The lowest π level of OLi¹⁰⁺ at R = 1.2, by local energies

In atomic units and in the 3D continuum, one electron has h = −∇²/2 − 8/r₁ − 3/r₂, with the two centres fixed 1.2 apart. Bound its lowest energy E with angular momentum 1 about the axis.

Final and intermediate bounds are rounded outwards (lower ones down, upper ones up), with their coefficients and those of P rounded in the safe direction. Gaps come from the printed bounds.

1. The united atom. Giving the centres 8/11 and 3/11 of the kinetic energy makes h an average of two atoms of charge 11, whose lowest level here has n = 2: E ≥ −11²/8 = −15.125.

2. Separation. Put ξ = (r₁ + r₂)/1.2, η = (r₂ − r₁)/1.2, x = (1 − η)/2 and ψ = ρe^(iφ)·(ξ + c)^σ·e^(βη − pξ)P(x), with σ = 13.2/(2p) − 2. Then hψ/ψ + 2p²/1.2² = (GP/P − f)/(2r₁r₂), where y = 1/(ξ + c),
f = σ[2pc + σ + 3 − 2(p(c² − 1) + c(σ + 1))y + (σ − 1)(c² − 1)y²] and GP = x(1 − x)(4(p² − β²)P + 4βP′ − P″) + (1 − 2x)((4β − 6)P − 2P′).
By Barta's inequality, P > 0 and GP ≥ P·max f prove that h, at angular momentum 1, is at least −2p²/R², with R the distance between the centres. P comes from the power series, and a polynomial is nonnegative on [0, 1] if its coefficients' running sums are. Here ρ and φ are cylindrical coordinates.
At p = 2.89, σ = 13.2/5.78 − 2 ≈ 0.28374, and c = 0.8 gives f ≤ 2.244 + 0.008y + 0.074y² ≤ 2.272 for 0 < y ≤ 1/1.8.
With β = 1.6, P = 1 − 0.94x + 2.39x² has GP − 2.272P = 0.008 + 0.01208x + 11.839224x² + 44.646772x³ − 55.372476x⁴, with running sums 0.008, 0.02008, 11.859304, 56.506076, 1.1336.
So E ≥ −2·2.89²/1.2² ≥ −11.6002.
At p = 2.76, σ = 13.2/5.52 − 2 ≈ 0.39130, and c = 0.79 gives f ≤ 3.034 − 0.048y + 0.090y² ≤ 3.036 for 0 < y ≤ 1/1.79.
With β = 1.8, P = 1 − 0.92x + 1.08x² − 0.04x³ + 0.77x⁴ has GP − 3.036P = 0.004 + 0.01552x + 0.061152x² − 0.03376x³ + 23.670632x⁴ − 9.840576x⁵ − 13.483008x⁶, with running sums 0.004, 0.01952, 0.080672, 0.046912, 23.717544, 13.876968, 0.39396.
So E ≥ −2·2.76²/1.2² = −10.58.
At p = 2.744, σ = 13.2/5.488 − 2 ≈ 0.40525, and c = 0.787 gives f ≤ 3.1303 − 0.0498y + 0.0918y² ≤ 3.1312 for 0 < y ≤ 1/1.787.
With β = 1.8, P = 1 − 0.966x + 0.967x² − 0.228x³ + 0.416x⁴ + 0.26x⁵ has GP − 3.1312P = 0.0008 + 0.0024832x + 0.004018496x² + 0.012605952x³ − 0.00656128x⁴ + 17.328532736x⁵ − 12.660670464x⁶ − 4.46111744x⁷, with running sums 0.0008, 0.0032832, 0.007301696, 0.019907648, 0.013346368, 17.341879104, 4.68120864, 0.2200912.
So E ≥ −2·2.744²/1.2² ≥ −10.4577.
At p = 2.74, σ = 13.2/5.48 − 2 ≈ 0.40876, and c = 0.7865 gives f ≤ 3.1552 − 0.0514y + 0.0922y² ≤ 3.1554 for 0 < y ≤ 1/1.7865.
With β = 2, P = 1 − 0.578x + 0.627x² + 0.031x³ + 0.281x⁴ + 0.244x⁵ + 0.3x⁶ has GP − 3.1554P = 0.0006 + 0.0002212x + 0.001593x² + 0.0128146x³ − 0.0147858x⁴ + 0.0296824x⁵ + 18.9982552x⁶ − 14.8142976x⁷ − 4.20912x⁸, with running sums 0.0006, 0.0008212, 0.0024142, 0.0152288, 0.000443, 0.0301254, 19.0283806, 4.214083, 0.004963.
So E ≥ −2·2.74²/1.2² ≥ −10.4273.

3. A trial state. Take ρe^(iφ)·e^(−2.57ξ)Y with Y = 1 + 1.8η + 2η² + 2η³ + η⁴. The volume element is (ξ² − η²)dξ dη. So for charges Z₁ and Z₂ and a decay rate w in ξ, ⟨h⟩ = 2⟨w²(ξ² − 1) + (1 − η²)Y′²/Y² − R(Z₁ + Z₂)ξ − R(Z₁ − Z₂)η⟩/(R²⟨ξ² − η²⟩), with separate averages over ξ and η. The prefactor is harmonic, so it only changes the weights. The weight (ξ² − 1)e^(−5.14ξ) on ξ > 1 gives ⟨ξ⟩ ≈ 1.420791 and ⟨ξ²⟩ ≈ 2.105674. Also
Y² = 1 + 3.6η + 7.24η² + 11.2η³ + 13.2η⁴ + 11.6η⁵ + 8η⁶ + 4η⁷ + η⁸ and (1 − η²)Y′² = 3.24 + 14.4η + 34.36η² + 48η³ + 30.4η⁴ − 14.4η⁵ − 52η⁶ − 48η⁷ − 16η⁸.
The weight (1 − η²)Y² has mean about 2.660456 on |η| < 1, and gives ⟨η⟩ ≈ 0.5897718, ⟨η²⟩ ≈ 0.4291360 and ⟨(1 − η²)Y′²/Y²⟩ ≈ 2.444863. So
⟨h⟩ ≈ 2(2.57²·1.105674 + 2.444863 − 13.2·1.420791 − 6·0.5897718)/(1.2²(2.105674 − 0.4291360)), and ⟨h⟩ ≤ −10.3928.

Result: −10.4273 ≤ E ≤ −10.3928. Relative to the trial state's total binding, 10.3928, the gaps are 45.5% (united atom), 11.6% (P of degree 2), 1.8% (P of degree 4), 0.62% (P of degree 5) and 0.33% (P of degree 6). Numerical separation gives −10.3978 (uncertified), 0.0295 above the lower bound and 0.005 below the upper. At p = 2.74, the best functions of ξ and η would have max f ≈ 3.15124 and min GP/P ≈ 3.18664 (uncertified), where the proof has 3.1554 for both.
With the centres' own energy 24/1.2, the total lies between 9.5727 and 9.6072, at least 17.5727 above the separated limit −8.

Second case. One electron has h = −∇²/2 − 8/r₁ − 3/r₂, with the two centres fixed 1.9 apart.

1. The united atom. As in the last case.

2. Separation. Put ξ = (r₁ + r₂)/1.9, η = (r₂ − r₁)/1.9, x = (1 − η)/2 and ψ = ρe^(iφ)·(ξ + c)^σ·e^(βη − pξ)P(x), with σ = 20.9/(2p) − 2. Then hψ/ψ + 2p²/1.9² = (GP/P − f)/(2r₁r₂), where y = 1/(ξ + c),
f = σ[2pc + σ + 3 − 2(p(c² − 1) + c(σ + 1))y + (σ − 1)(c² − 1)y²] and GP = x(1 − x)(4(p² − β²)P + 4βP′ − P″) + (1 − 2x)((4β − 9.5)P − 2P′).
At p = 4.7, σ = 20.9/9.4 − 2 ≈ 0.22340, and c = 0.9 gives f ≤ 2.62 − 0.09y + 0.04y² ≤ 2.62 for 0 < y ≤ 1/1.9.
With β = 3, P = 1 − 0.1x + 7.6x² + 16x³ has GP − 2.62P = 0.08 + 0.172x + 9.592x² + 1044.852x³ − 216.176x⁴ − 837.76x⁵, with running sums 0.08, 0.252, 9.844, 1054.696, 838.52, 0.76.
So E ≥ −2·4.7²/1.9² = −4418/361 ≥ −12.2383.
At p = 4.4, σ = 20.9/8.8 − 2 = 0.375, and c = 0.86 gives f ≤ 4.11 − 0.02y + 0.07y² ≤ 4.12 for 0 < y ≤ 1/1.86.
With β = 3, P = 1 − 0.9x + 3.9x² + 5.2x³ + 17x⁴ has GP − 4.12P = 0.18 + 0.098x + 0.446x² + 18.188x³ + 1105.132x⁴ − 412.008x⁵ − 704.48x⁶, with running sums 0.18, 0.278, 0.724, 18.912, 1124.044, 712.036, 7.556.
So E ≥ −2·4.4²/1.9² = −3872/361 ≥ −10.7258.
At p = 4.23, σ = 20.9/8.46 − 2 ≈ 0.47045, and c = 0.846 gives f ≤ 5.000 − 0.039y + 0.071y² ≤ 5 for 0 < y ≤ 1/1.846.
With β = 3.2, P = 1 − 0.9x + 1.7x² + 1.4x³ + 5x⁴ + 10x⁵ has GP − 5P = 0.1 + 0.2216x + 0.12796x² + 1.43016x³ + 15.31652x⁴ + 844.20176x⁵ − 552.942x⁶ − 306.116x⁷, with running sums 0.1, 0.3216, 0.44956, 1.87972, 17.19624, 861.398, 308.456, 2.34.
So E ≥ −2·4.23²/1.9² ≥ −9.9130.
At p = 4.16, σ = 20.9/8.32 − 2 ≈ 0.51202, and c = 0.839 gives f ≤ 5.3724 − 0.0377y + 0.0740y² ≤ 5.3738 for 0 < y ≤ 1/1.839.
With β = 3.3, P = 1 − 0.84x + 0.87x² + 0.02x³ + 0.78x⁴ + 1.3x⁵ + 2.57x⁶ has GP − 5.3738P = 0.0062 + 0.000392x + 0.056978x² − 0.004772x³ − 0.034604x⁴ + 0.231484x⁵ + 255.946782x⁶ − 189.970752x⁷ − 65.952368x⁸, with running sums 0.0062, 0.006592, 0.06357, 0.058798, 0.024194, 0.255678, 256.20246, 66.231708, 0.27934.
So E ≥ −2·4.16²/1.9² ≥ −9.5876.

3. A trial state. Take ρe^(iφ)·e^(−3.9ξ)Y with Y = 1 + 2.3η + 5η² + 12η³ + 10η⁴. The weight (ξ² − 1)e^(−7.8ξ) on ξ > 1 gives ⟨ξ⟩ = 727/572 and ⟨ξ²⟩ = 9212/5577. Also
Y² = 1 + 4.6η + 15.29η² + 47η³ + 100.2η⁴ + 166η⁵ + 244η⁶ + 240η⁷ + 100η⁸ and (1 − η²)Y′² = 5.29 + 46η + 260.31η² + 858η³ + 1830.4η⁴ + 1976η⁵ − 496η⁶ − 2880η⁷ − 1600η⁸.
The weight (1 − η²)Y² has mean about 18.197281 on |η| < 1, and gives ⟨η⟩ ≈ 0.7373285, ⟨η²⟩ ≈ 0.5778827 and ⟨(1 − η²)Y′²/Y²⟩ ≈ 5.207354. So
⟨h⟩ ≈ 2(3.9²·0.651784 + 5.207354 − 20.9·1.270979 − 9.5·0.7373285)/(1.9²(1.651784 − 0.5778827)), and ⟨h⟩ ≤ −9.5166.

Result: −9.5876 ≤ E ≤ −9.5166. Relative to the trial state's total binding, 9.5166, the gaps are 58.9% (united atom), 28.6% (P of degree 3), 12.7% (P of degree 4), 4.2% (P of degree 5) and 0.75% (P of degree 6). Numerical separation gives −9.5498 (uncertified). At p = 4.16, the best functions of ξ and η would have max f ≈ 5.37131 and min GP/P ≈ 5.44337 (uncertified), where the proof has 5.3738 for both.
With the centres' own energy 24/1.9, the total lies between 3.0439 and 3.1150, at least 11.0439 above the separated limit −8.